Forces and potentials from energy bounds for ¹Σ⁺, ³Σ⁺ and ³Π in FO¹⁵⁺ at R = 0.4 bohr

Two electrons move in the continuum around fixed nuclei: F and O are a distance R apart, where R = 0.4. In atomic units Ĥ = h₁ + h₂ + 1/r₁₂, with h = −∇²/2 − 9/r_F − 8/r_O. Energies omit the nuclear repulsion, 72/0.4 = 180. The point group is C∞v, of whose rotations about the z axis only multiples of 45° are used to sort the states. In each of the sectors ¹Σ⁺ (totally symmetric), ³Σ⁺ and ³Π (transforming like x), the levels are E₀ ≤ E₁ ≤ …, with each multiplet counted once. What does an enclosure of E₀ prove about the exact state?

Bounds are rounded outwards (lower ones and ρ down, upper ones up), and the factor 2λ + 2c − s is rounded up. Relative widths come from the printed numbers.

Certified lower bounds on the levels of h include −62.918 (1σ), −50.047 (2σ), −26.870 (1π), −22.188 (3σ), −19.414 (4σ) and −16.644 (2π). Their sums bound the levels of Ĥ, as the repulsion is positive. Bazley's projection, 1/r₁₂ ≥ (Q r₁₂ Q)⁻¹ with Q spanned by the pairs of 20 orbitals, restores part of it:

sector | some low configurations without repulsion | Bazley's E₀ ≥ | Bazley's E₁ ≥
¹Σ⁺ | (1σ)² −125.836, 1σ 2σ −112.965, (2σ)² −100.094 | −121.699 | −108.606
³Σ⁺ | 1σ 2σ −112.965, 1σ 3σ −85.106, 1σ 4σ −82.332 | −110.500 | −83.270
³Π | 1σ 1π −89.788, 1σ 2π −79.562, 2σ 1π −76.917 | −87.481 | −77.840

A normalized ψ of K correlated Gaussians has λ = ⟨Ĥ⟩ and r = (Ĥ − λ)ψ. Even with half its kinetic energy, h is certified to stay above −107. So with T the electrons' kinetic energy and any s > 0, Ĥ + c ≥ (T + s)/2 for c = 214 + s/2. Given ρ ≤ E₁ and μ ≥ ⟨r|(Ĥ + c)⁻¹|r⟩, the weighted Temple inequality bounds λ − E₀ by ε = μ(ρ + c)/(ρ − λ). Where Bazley's bound on E₀ is closer, ε is the distance to that. The part χ of ψ orthogonal to the exact state lies above ρ and has ⟨χ|Ĥ − E₀|χ⟩ ≤ ε, so ‖χ‖² ≤ b = ε/(ρ − λ) and ⟨χ|T|χ⟩ ≤ τ = 2ε + (2λ + 2c − s)b. By hydrogen's inequality ⟨χ|1/r|χ⟩ ≤ ‖χ‖‖∇χ‖, its 1/r₁₂ is at most √(bτ), and its Σ1/r over both electrons twice that. For an operator A ≥ 0, √⟨A⟩ obeys the triangle inequality, so the exact mean lies between the two values (√⟨ψ|A|ψ⟩ ± √⟨χ|A|χ⟩)², once the larger is divided by 1 − b. Each step is rounded outwards, with μ covering the rounding of λ, and each ± has one more unit in its last digit for the rounding of the root before it.

¹Σ⁺ has ρ = −108.61, s = 50 and c = 239. Some smaller bases give:

K | λ | μ | ε | b | τ | √(T in ψ) ± √τ | exact T
32 | −121.339 | 0.0337 | 0.346 | 0.0272 | 5.74 | 8.23 ± 2.41 | [33, 117]
64 | −121.3514 | 0.00300 | 0.0308 | 0.00242 | 0.511 | 8.236 ± 0.716 | [56, 81]
128 | −121.35256 | 0.000186 | 0.00191 | 0.000150 | 0.0317 | 8.236 ± 0.180 | [64.8, 70.9]

At K = 256 (42 s), λ = −121.352622 and μ = 1.95×10⁻⁵. Rounding up, ε = 0.000200, b = 0.000200/12.742622 = 1.57×10⁻⁵, τ = 2·0.000200 + 185.30·1.57×10⁻⁵ = 0.00331 and √(bτ) = 0.000228.

A | mean in ψ | its root ± √(bound in χ) | exact mean | relative width
T | 67.82574 | 8.2356 ± 0.0577 | [66.8, 68.8] | 2.9%
1/r₁₂ | 4.27382 | 2.0673 ± 0.0152 | [4.21, 4.34] | 3.0%
Σ1/r_F | 13.98439 | 3.7396 ± 0.0215 | [13.82, 14.15] | 2.4%
Σ1/r_O | 8.44908 | 2.9067 ± 0.0215 | [8.32, 8.58] | 3.1%

³Σ⁺ has ρ = −83.27, s = 50 and c = 239. Some smaller bases give:

K | λ | μ | ε | b | τ | √(T in ψ) ± √τ | exact T
32 | −110.440 | 0.0220 | 0.060 | 0.00221 | 0.578 | 9.055 ± 0.762 | [68, 97]
64 | −110.4487 | 0.00187 | 0.0108 | 0.000398 | 0.105 | 9.055 ± 0.326 | [76, 89]
128 | −110.449399 | 0.000148 | 0.000848 | 3.13×10⁻⁵ | 0.00818 | 9.0552 ± 0.0906 | [80.3, 83.7]

At K = 256 (42 s), λ = −110.449444 and μ = 2.30×10⁻⁵. Rounding up, ε = 0.000132, b = 0.000132/27.179444 = 4.86×10⁻⁶, τ = 2·0.000132 + 207.11·4.86×10⁻⁶ = 0.00128 and √(bτ) = 7.89×10⁻⁵.

A | mean in ψ | its root ± √(bound in χ) | exact mean | relative width
T | 81.99680 | 9.0552 ± 0.0359 | [81.3, 82.7] | 1.7%
1/r₁₂ | 2.488143 | 1.57738 ± 0.00890 | [2.460, 2.517] | 2.3%
Σ1/r_F | 11.91794 | 3.4522 ± 0.0127 | [11.83, 12.01] | 1.5%
Σ1/r_O | 10.95912 | 3.3105 ± 0.0127 | [10.87, 11.05] | 1.6%

³Π has ρ = −77.84, s = 50 and c = 239 (its Gaussians also reach ³Φ, which Bazley's bound puts above −75.518). Some smaller bases give:

K | λ | μ | ε | b | τ | √(T in ψ) ± √τ | exact T
32 | −87.403 | 0.0226 | 0.078 | 0.00816 | 2.23 | 7.23 ± 1.51 | [32, 78]
64 | −87.4119 | 0.00384 | 0.0647 | 0.00676 | 1.85 | 7.23 ± 1.38 | [34, 75]
128 | −87.4132 | 0.000638 | 0.0108 | 0.00113 | 0.308 | 7.228 ± 0.556 | [44, 61]

At K = 256 (62 s), λ = −87.41340 and μ = 0.000166. Rounding up, ε = 0.00280, b = 0.00280/9.57340 = 0.000293, τ = 2·0.00280 + 253.18·0.000293 = 0.0798 and √(bτ) = 0.00484.

A | mean in ψ | its root ± √(bound in χ) | exact mean | relative width
T | 52.2449 | 7.228 ± 0.284 | [48.2, 56.5] | 16%
1/r₁₂ | 2.33034 | 1.5265 ± 0.0697 | [2.12, 2.55] | 18%
Σ1/r_F | 9.98933 | 3.1606 ± 0.0985 | [9.3, 10.7] | 14%
Σ1/r_O | 6.51059 | 2.5516 ± 0.0985 | [6.0, 7.1] | 17%

The total energy E is E₀ ∈ [λ − ε, λ] plus the centres' own 180. The virial theorem gives the force on a uniform stretch, −R dE/dR = E + ⟨T⟩:

state | E | E + ⟨T⟩ | dE/dR | the frame tends to
¹Σ⁺ | [58.6471, 58.6474] | [125.4471, 127.4474] | [−318.7, −313.6] | expand
³Σ⁺ | [69.5504, 69.5506] | [150.8504, 152.2506] | [−380.7, −377.1] | expand
³Π | [92.5838, 92.5866] | [140.7838, 149.0866] | [−373, −351] | expand

The exact means are ordered (with overlapping ones in braces) as follows.
T: ³Π < ¹Σ⁺ < ³Σ⁺
1/r₁₂: {³Π, ³Σ⁺} < ¹Σ⁺
Σ1/r_F: ³Π < ³Σ⁺ < ¹Σ⁺
Σ1/r_O: ³Π < ¹Σ⁺ < ³Σ⁺